Extinction rate of two strains with mutation

Each site of an infinite chain is empty (0) or holds a particle (of strain A or B). Strings of adjacent sites change as follows:
A → 0 at rate 1
B → 0 at rate 0.5
A → B at rate 0.25
B → A at rate 0.5
A0 → AA and 0A → AA at rate 0.25 each
B0 → BB and 0B → BB at rate 0.5 each
AB → 00 and BA → 00 at rate 1 each
Bound the gap α above the empty state: the supremum of the rates at which the mean particle number decays exponentially from every finite start.

Bounds are rounded outwards (lower ones down, upper ones up). The percentage width comes from the printed bounds.

Let [w] count the occurrences of a pattern w, with * for any site, and let a prime denote the expected rate of change. Empty sites can be eliminated, as in [A0] = [A] − [AA] − [AB]. Then
[A]′ = −0.75[A] + 0.5[B] − 0.5[AA] − 1.25[AB] − 1.25[BA]
[B]′ = 0.25[A] − 1.5[AB] − 1.5[BA] − [BB]
[AA]′ = 0.5[A] − 3[AA] + 0.25[AB] + 0.25[BA] + 0.5[A*A] − 0.5[AAA] − [AAB] − 0.5[ABA] − [BAA]
[AB]′ = 0.25[AA] − 3.25[AB] + 0.5[BB] + 0.75[A*B] − 0.75[AAB] − [ABA] − 0.75[ABB] − [BAB]
[BA]′ = 0.25[AA] − 3.25[BA] + 0.5[BB] − [ABA] + 0.75[B*A] − 0.75[BAA] − [BAB] − 0.75[BBA]
[BB]′ = [B] − 0.25[AB] − 0.25[BA] − 3[BB] − [ABB] + [B*B] − [BAB] − [BBA] − [BBB]

Lower bounds. These equations need not close. It is enough to find a combination F, at least a multiple of the particle number, with F′ ≤ −γF in every finite configuration; then α ≥ γ.
- F = 3[A] + 10[B] has F′ = 0.25[A] + 1.5[B] − 1.5[AA] − 18.75[AB] − 18.75[BA] − 10[BB]. On the configurations A, B, AA, AB, BA, BB, −F′/F is −0.08, −0.15, 0.17, 1.31, 1.31, 0.35. In general −F′ + 0.15F = 0.2[A] + 1.5[AA] + 18.75[AB] + 18.75[BA] + 10[BB] ≥ 0, which does not show decay.
- F = 40[A] + 100[B] − 14[AA] − 28[AB] − 43[BA] − 50[BB] = 19[A] + 50[B] + 21[0A] + 28[0B] + 7[AA] + 22[B0] has F′ = −12[A] − 30[B] + 4.25[AA] − 100[AB] − 51.25[BA] + 14.5[BB] − 7[A*A] − 21[A*B] + 7[AAA] + 35[AAB] + 78[ABA] + 71[ABB] − 32.25[B*A] − 50[B*B] + 46.25[BAA] + 121[BAB] + 82.25[BBA] + 50[BBB]. On the configurations A, B, AA, AB, BA, BB, −F′/F is 0.30, 0.30, 0.30, 1.27, 0.96, 0.30. In general −F′ − 0.29F = 0.21[A] + 0.955[B] + 0.19[0A] + 1.12[AB] + 0.045[B0] + 57[0AB] + 49.955[0BA] + 7[A0A] + 21[A0B] + 43[AAB] + 50[AB0] + 28.955[ABA] + 32.25[B0A] + 50[B0B] + 14[BA0] + 0.045[BB0] + 0.045[BBB] ≥ 0, so α ≥ 0.29.

Upper bounds. Ending the process once its particles span more than 2 sites only speeds the decay. The shapes A, B, AA, AB, BA, BB then have the generator G = [[−1.75,0.25,0.5,0,0,0], [0.5,−2,0,0,0,1], [2,0,−3,0.25,0.25,0], [0.5,1,0.5,−4,0,0.25], [0.5,1,0.5,0,−4,0.25], [0,1,0,0.5,0.5,−3]]. The vector f = (23, 30, 26, 19, 19, 23) has −Gf = (19.75, 25.5, 22.5, 15.75, 15.75, 20) ≤ 0.870f, so α ≤ 0.870. Widths 1, 2, 3, 5, 7 with f optimized give 1.50, 0.857, 0.624, 0.473, 0.433 (the last in 2 s).

An F with F′ ≥ −γF likewise gives α ≤ γ. Linear programs over the patterns up to each length, verified in integers, give:
length | α ≥ | α ≤ | seconds
1 | fails (≈ −0.14) | 2.75 | 0.2
2 | 0.302 | 0.911 | 0.2
3 | 0.392 | 0.551 | 0.2
4 | 0.412 | 0.470 | 0.7
5 | 0.416 | 0.442 | 9.7

So 0.416 ≤ α ≤ 0.433, a width of 3.9% of the upper bound. Of the lengths tried, 2 is the first to prove exponential extinction.